The order of the low levels of Li₃⁷⁺ (line, R = 1.5 bohr)

Two electrons move in the continuum around fixed nuclei: Li(1), Li(2) and Li(3) lie on a line in that order, with spacing R, where R = 1.5. In atomic units Ĥ = h₁ + h₂ + 1/r₁₂, with h = −∇²/2 − 3/r_Li(1) − 3/r_Li(2) − 3/r_Li(3). Energies omit the nuclear repulsion, 2·9/1.5 + 9/3 = 15. The point group is D∞h, of whose rotations about the z axis only multiples of 45° are used to sort the states. Levels are numbered 1¹Σg⁺, 2¹Σg⁺, … in each sector. How much of their order can be proved?

Bounds are rounded outwards (lower ones down, upper ones up). Gaps come from the printed numbers.

The states of h below −1.95 are counted by the eigenvalues above 1 of its Birman–Schwinger kernel. Expanding that in 1950 Sturmians, with a bound on the rest, shows that eigenvalue number 27 is at most 0.978, so there are only 26: 6×σg + 4×σu + 3×πu + 2×πg + δg + δu + φu. Gaussian orbitals |i⟩ approximate those, and πu + πg + σg + σu more allow for correlation. Bounds on their residuals prove h ≥ Σ eᵢ|i⟩⟨i| − 1.95(1 − P), where P projects on all 32. These are the main ones used below, with their radius about the centre of charge, their mean inverse distance from each kind of centre (which shows where they sit) and their e:

orbital | √⟨r²⟩ | ⟨1/r_Li(1)⟩ | ⟨1/r_Li(2)⟩ | e
1σg | 0.709 | 0.76 | 2.75 | −8.596
1σu | 1.52 | 1.64 | 0.72 | −7.570
2σg | 1.49 | 1.61 | 1.04 | −7.334
1πu | 1.34 | 0.61 | 0.96 | −4.505
2σu | 1.3 | 0.89 | 1.05 | −4.157
3σg | 1.6 | 0.60 | 1.02 | −3.881
1πg | 1.8 | 0.67 | 0.64 | −3.674

Without repulsion a configuration has its bare energy, the sum of its e. A state with an electron outside P is only known to lie above −8.596 − 1.95 = −10.546, a ceiling on every bound from these orbitals. Bazley's projection restores part of the repulsion: by Cauchy–Schwarz, 1/r₁₂ is at least the operator that is (Q r₁₂ Q)⁻¹ on a set Q of configurations and 0 elsewhere, so that replacement lowers every level. Here Q holds all 1024 products, and the true Ĥ in the same space gives upper bounds (29 s). Each gap is relative to the level's distance below the one-electron ion at −8.588.

level | leading configuration (uncertified) | its bare energy | lower | upper | gap
1¹Σg⁺ | (1σg)² 76% | −8.596 − 8.596 = −17.192 | −15.952 | −15.863 | 1.2%
1³Σu⁺ | 1σg 1σu 98% | −8.596 − 7.570 = −16.166 | −15.549 | −15.529 | 0.29%
1¹Σu⁺ | 1σg 1σu 96% | −8.596 − 7.570 = −16.166 | −15.410 | −15.373 | 0.55%
1³Σg⁺ | 1σg 2σg over 99% | −8.596 − 7.334 = −15.930 | −15.272 | −15.245 | 0.41%
2¹Σg⁺ | 1σg 2σg 51% | −8.596 − 7.334 = −15.930 | −14.961 | −14.835 | 2.0%
2³Σu⁺ | 1σu 2σg 98% | −7.570 − 7.334 = −14.904 | −14.493 | −14.481 | 0.20%
3¹Σg⁺ | (1σu)² 41% | −7.570 − 7.570 = −15.140 | −14.465 | −14.392 | 1.3%
2¹Σu⁺ | 1σu 2σg 94% | −7.570 − 7.334 = −14.904 | −13.480 | −13.202 | 6.0%
4¹Σg⁺ | (2σg)² 60% | −7.334 − 7.334 = −14.668 | −13.431 | −13.167 | 5.8%
1³Πu | 1σg 1πu 97% | −8.596 − 4.505 = −13.101 | −12.356 | −12.324 | 0.86%
1¹Πu | 1σg 1πu 95% | −8.596 − 4.505 = −13.101 | −12.265 | −12.210 | 1.5%
3³Σu⁺ | 1σg 2σu 97% | −8.596 − 4.157 = −12.753 | −11.978 | −11.918 | 1.8%
3¹Σu⁺ | 1σg 2σu 94% | −8.596 − 4.157 = −12.753 | −11.859 | −11.711 | 4.7%
2³Σg⁺ | 1σg 3σg 97% | −8.596 − 3.881 = −12.477 | −11.831 | −11.795 | 1.1%
5¹Σg⁺ | 1σg 3σg 88% | −8.596 − 3.881 = −12.477 | −11.761 | −11.670 | 3.0%
1¹Πg | 1σg 1πg 79% | −8.596 − 3.674 = −12.270 | −11.706 | −11.678 | 0.91%
1³Πg | 1σg 1πg 90% | −8.596 − 3.674 = −12.270 | −11.695 | −11.664 | 1.0%
2³Πg | 1σu 1πu 89% | −7.570 − 4.505 = −12.075 | −11.500 | −11.481 | 0.66%
2¹Πg | 1σu 1πu 77% | −7.570 − 4.505 = −12.075 | −11.459 | −11.426 | 1.2%

The same calculation puts every other level at −11.309 or above, so exactly 8·1 + 3·2 + 5·3 + 3·6 = 47 states lie lower, counting each level's spin and spatial degeneracy. The proved order is 1¹Σg⁺ < 1³Σu⁺ < 1¹Σu⁺ < 1³Σg⁺ < 2¹Σg⁺ < 2³Σu⁺ < 3¹Σg⁺ < {2¹Σu⁺, 4¹Σg⁺} < 1³Πu < 1¹Πu < 3³Σu⁺ < {3¹Σu⁺, 2³Σg⁺, 5¹Σg⁺, 1¹Πg, 1³Πg} < 2³Πg < 2¹Πg, with chains of overlapping enclosures in braces. Within braces, 3¹Σu⁺ lies below 1¹Πg and 1³Πg; 2³Σg⁺ lies below 5¹Σg⁺, 1¹Πg and 1³Πg.

Separate Temple–Lehmann bounds with correlated Gaussians narrow 1¹Σg⁺ to [−15.87115, −15.871023], 1³Σu⁺ to [−15.5307463, −15.5306808], 1¹Σu⁺ to [−15.3765170, −15.3764813], 2¹Σg⁺ to [−14.84729, −14.84711], 3¹Σg⁺ to [−14.40150, −14.40126] and 4¹Σg⁺ to [−13.20652, −13.20584].

Where one configuration makes up at least half of both a triplet and a singlet of the same symmetry, the best of these enclosures test Hund's rule. The means are those of the pure configuration in each spin:

configuration | levels | ⟨r₁₂⟩ | ⟨1/r₁₂⟩ | singlet − triplet | lower level
1σg 1σu | 1³Σu⁺, 1¹Σu⁺ | 1.73, 1.43 | 0.649, 0.862 | [0.1541638, 0.1542650] | triplet
1σg 2σg | 1³Σg⁺, 2¹Σg⁺ | 1.60, 1.47 | 0.681, 1.05 | [0.39771, 0.42489] | triplet
1σu 2σg | 2³Σu⁺, 2¹Σu⁺ | 2.76, 0.849 | 0.407, 1.75 | [1.001, 1.291] | triplet
1σg 1πu | 1³Πu, 1¹Πu | 1.46, 1.33 | 0.809, 0.976 | [0.059, 0.146] | triplet
1σg 2σu | 3³Σu⁺, 3¹Σu⁺ | 1.41, 1.32 | 0.859, 1.09 | [0.059, 0.267] | triplet
1σg 3σg | 2³Σg⁺, 5¹Σg⁺ | 1.65, 1.62 | 0.704, 0.876 | [0.034, 0.161] | triplet
1σg 1πg | 1³Πg, 1¹Πg | 1.82, 1.81 | 0.631, 0.659 | [−0.042, 0.017] | undecided
1σu 1πu | 2³Πg, 2¹Πg | 1.91, 1.89 | 0.607, 0.647 | [0.022, 0.074] | triplet